Spectral gap of a quantum graph with eleven vertices and 16 wires

The wires are AB, AC, AI, BC, BE, CD, CI, DG, DH, EF, EJ, FH, FI, GJ, GK, HJ of length 1. The Hamiltonian is −d²/dx², with ψ continuous and outgoing slopes that add up to zero at each vertex, so λ₁ = 0. Bound the gap λ₂. How far does it rise when two vertices are merged?

Bounds are rounded outwards (lower ones down, upper ones up). Percentages and ratios come from the printed bounds.

Cutting GK disconnects the graph, so rearrangement compares it only with an interval of the same length 16 (Nicaise): λ₂ ≥ π²/256 ≥ 0.0385.

From above, take ψ linear on each wire, with A = −6, B = −5, C = −4, D = 3, E = 0, F = −1, G = 8, H = 3, I = −5, J = 5, K = 11.

wire | ℓ | ∫ψ′² | ∫ψ | ∫ψ²
AB | 1 | 1 | −11/2 | 91/3
AC | 1 | 4 | −5 | 76/3
AI | 1 | 1 | −11/2 | 91/3
BC | 1 | 1 | −9/2 | 61/3
BE | 1 | 25 | −5/2 | 25/3
CD | 1 | 49 | −1/2 | 13/3
CI | 1 | 1 | −9/2 | 61/3
DG | 1 | 25 | 11/2 | 97/3
DH | 1 | 0 | 3 | 9
EF | 1 | 1 | −1/2 | 1/3
EJ | 1 | 25 | 5/2 | 25/3
FH | 1 | 16 | 1 | 7/3
FI | 1 | 16 | −3 | 31/3
GJ | 1 | 9 | 13/2 | 43
GK | 1 | 9 | 19/2 | 91
HJ | 1 | 4 | 4 | 49/3
all | 16 | 187 | 1/2 | 1057/3

With its mean removed, λ₂ ≤ 187/(1057/3 − (1/2)²/16) = 35904/67645 ≤ 0.5308.

On all such functions, ∫ψ′² − 0.51∫ψ² has the diagonal (2.49, 2.49, 3.32, 2.49, 2.49, 2.49, 2.49, 2.49, 2.49, 2.49, 0.83) and the off-diagonals −1.085 for ℓ = 1. Of its pivots 2.49, 2.02, 1.64, 1.77, 1.31, 1.59, 1.69, −0.017, 1030, 1.32, 0.047, one is negative, so these functions' gap exceeds 0.51. The rest of a general ψ vanishes at the vertices, adds its energy without a cross term, and costs at least π². By Cauchy–Schwarz, 1/λ₂ ≤ 1/0.51 + 1/π², so λ₂ ≥ 0.4849. Dividing the wires into equal elements, the same two arguments give:

length | nodes | lower | upper | width/upper | time
1 | 11 | 0.499 | 0.527 | 5.3% | 2 ms
1/2 | 27 | 0.5037 | 0.5103 | 1.3% | 3 ms
1/4 | 59 | 0.5046 | 0.5063 | 0.34% | 5 ms
1/8 | 123 | 0.50485 | 0.50526 | 0.081% | 20 ms

On a wire of length ℓ, a solution of energy k² is fixed by its end values, which allows an exact count. The number of levels below k² is Σ⌊kℓ/π⌋ plus the number of negative Gaussian pivots of the vertex matrix with diagonal Σ cot kℓ and off-diagonals −1/sin kℓ.

Here every kℓ is below π, so only the pivots count.

k | pivots, A to K | count
0.71057 | 3.49, 2.81, 2.24, 2.44, 1.73, 2.12, 2.27, −0.563, 78.6, 1.74, 5.8×10⁻⁵ | 1
0.71058 | 3.49, 2.81, 2.24, 2.44, 1.73, 2.12, 2.27, −0.563, 78.5, 1.74, −7.0×10⁻⁶ | 2

The count alone gives 0.504909 ≤ λ₂ ≤ 0.504924, and its lower bound is 13 times the first one.

Merging is one constraint, so the new gap lies between λ₂ and λ₃. The same count gives λ₃ ≤ 1.042, and is repeated for eight of the 55 pairs, starting where the trial ψ differs most.

merged | trial ψ at its vertices | new λ₂ ≥ | new λ₂ ≤ | change of midpoint
A with K | −6, 11 | 0.91262 | 0.91264 | +81%
C with G | −4, 8 | 1.0323 | 1.0324 | +104%
A with H | −6, 3 | 0.67865 | 0.67866 | +34%
E with G | 0, 8 | 0.65103 | 0.65104 | +29%
J with K | 5, 11 | 0.54763 | 0.54764 | +8.5%
B with F | −5, −1 | 0.53495 | 0.53496 | +5.9%
E with H | 0, 3 | 0.53715 | 0.53716 | +6.4%
A with I | −6, −5 | 0.50975 | 0.50976 | +0.96%

Among these, the largest rise is 104%, for C with G.